Energy bounds for the spin-½ transverse-field Ising chain with silver-mean bonds

An infinite chain has spins Sₙ of length ½ (ħ = 1). A bond of type A adds −SˣₙSˣₙ₊₁ to H, and one of type B adds −0.75 SˣₙSˣₙ₊₁. Each site adds −0.5 Sᶻₙ. The letters are those of the infinite word that A → AAB, B → A generates. Bound the ground-state energy per site, e.

Bounds are rounded outwards (lower ones down, upper ones up). Gaps come from the printed bounds.

The word begins AABAABAAABAABAAABAABAABA. The letter counts transform by [[2, 1], [1, 0]], with leading eigenvalue 1 + √2, so A and B have frequencies √2/2 and (2 − √2)/2. Counting longer words in the substituted ones gives theirs likewise. Share each term equally among the windows of three spins that hold it. H is the sum of the windows' operators, so e is at least the mean of their lowest levels.

bonds | frequency | operator | lowest level
AA | −1 + √2 | −0.5 Sˣ₁Sˣ₂ − 0.5 Sˣ₂Sˣ₃ − (1/6) Sᶻ₁ − (1/6) Sᶻ₂ − (1/6) Sᶻ₃ | −0.3395
AB | (2 − √2)/2 | −0.5 Sˣ₁Sˣ₂ − 0.375 Sˣ₂Sˣ₃ − (1/6) Sᶻ₁ − (1/6) Sᶻ₂ − (1/6) Sᶻ₃ | −0.3203
BA | (2 − √2)/2 | −0.375 Sˣ₁Sˣ₂ − 0.5 Sˣ₂Sˣ₃ − (1/6) Sᶻ₁ − (1/6) Sᶻ₂ − (1/6) Sᶻ₃ | −0.3203

So e ≥ −0.3283.

On four spins equal shares give −0.3229. Shares may depend on the word, if they still add up along the chain. These optimized and rounded ones do better:

bonds | frequency | operator | lowest level
AAA | (−4 + 3√2)/2 | −0.25 Sˣ₁Sˣ₂ − 0.5 Sˣ₂Sˣ₃ − 0.25 Sˣ₃Sˣ₄ − 0.05 Sᶻ₁ − 0.2 Sᶻ₂ − 0.2 Sᶻ₃ − 0.05 Sᶻ₄ | −0.3271
AAB | (2 − √2)/2 | −0.25 Sˣ₁Sˣ₂ − 0.45 Sˣ₂Sˣ₃ − 0.1 Sˣ₃Sˣ₄ − 0.05 Sᶻ₁ − 0.2 Sᶻ₂ − 0.2 Sᶻ₃ | −0.2794
ABA | (2 − √2)/2 | −0.3 Sˣ₁Sˣ₂ − 0.55 Sˣ₂Sˣ₃ − 0.3 Sˣ₃Sˣ₄ − 0.05 Sᶻ₁ − 0.25 Sᶻ₂ − 0.25 Sᶻ₃ − 0.05 Sᶻ₄ | −0.3841
BAA | (2 − √2)/2 | −0.1 Sˣ₁Sˣ₂ − 0.45 Sˣ₂Sˣ₃ − 0.25 Sˣ₃Sˣ₄ − 0.2 Sᶻ₂ − 0.2 Sᶻ₃ − 0.05 Sᶻ₄ | −0.2794

So e ≥ −0.3159.

From above, cut the chain into blocks in symmetrized ground states, so that cut bonds average to zero. For example, open blocks have ground energies −0.559 for A, −0.534 for B, −1.190 for AAA, −1.162 for AAB and −1.160 for ABA. Optimized cuts give e ≤ −0.276 for blocks of up to 2 spins, −0.294 for 4, −0.297 for 6, −0.300 for 8, −0.3023 for 10, −0.3032 for 12 and −0.3044 for 14. With up to six, the main blocks are AABAA (30% of the spins), AAABA (30%) and BAAA (15%). After 8 substitutions A and B become blocks of 1393 and 577 spins that tile the chain with the frequencies of A and B. On them, matrix-product states of bond dimension 16 have energies of at most −429.04 and −177.69, so the mean energy over the mean length gives e ≤ −0.3079.

In the optimized lower bounds below, each window may pass to the next any operator on their common spins, which can beat the shares printed above. A gap is the distance to −0.3079, as a fraction of |e| ≈ 0.3079.

spins | words | equal shares | gap | optimized | gap | time
3 | 3 | −0.3283 | 6.6% | −0.322 | 4.6% | 0.1 s
4 | 4 | −0.3229 | 4.9% | −0.3154 | 2.4% | 0.1 s
5 | 5 | −0.320 | 3.9% | −0.3125 | 1.5% | 0.3 s
6 | 6 | −0.3178 | 3.2% | −0.3110 | 1.0% | 1 s

Hence −0.3110 ≤ e ≤ −0.3079. The lower bound comes from the optimized windows of six spins in this table, by a separate certificate that is not printed.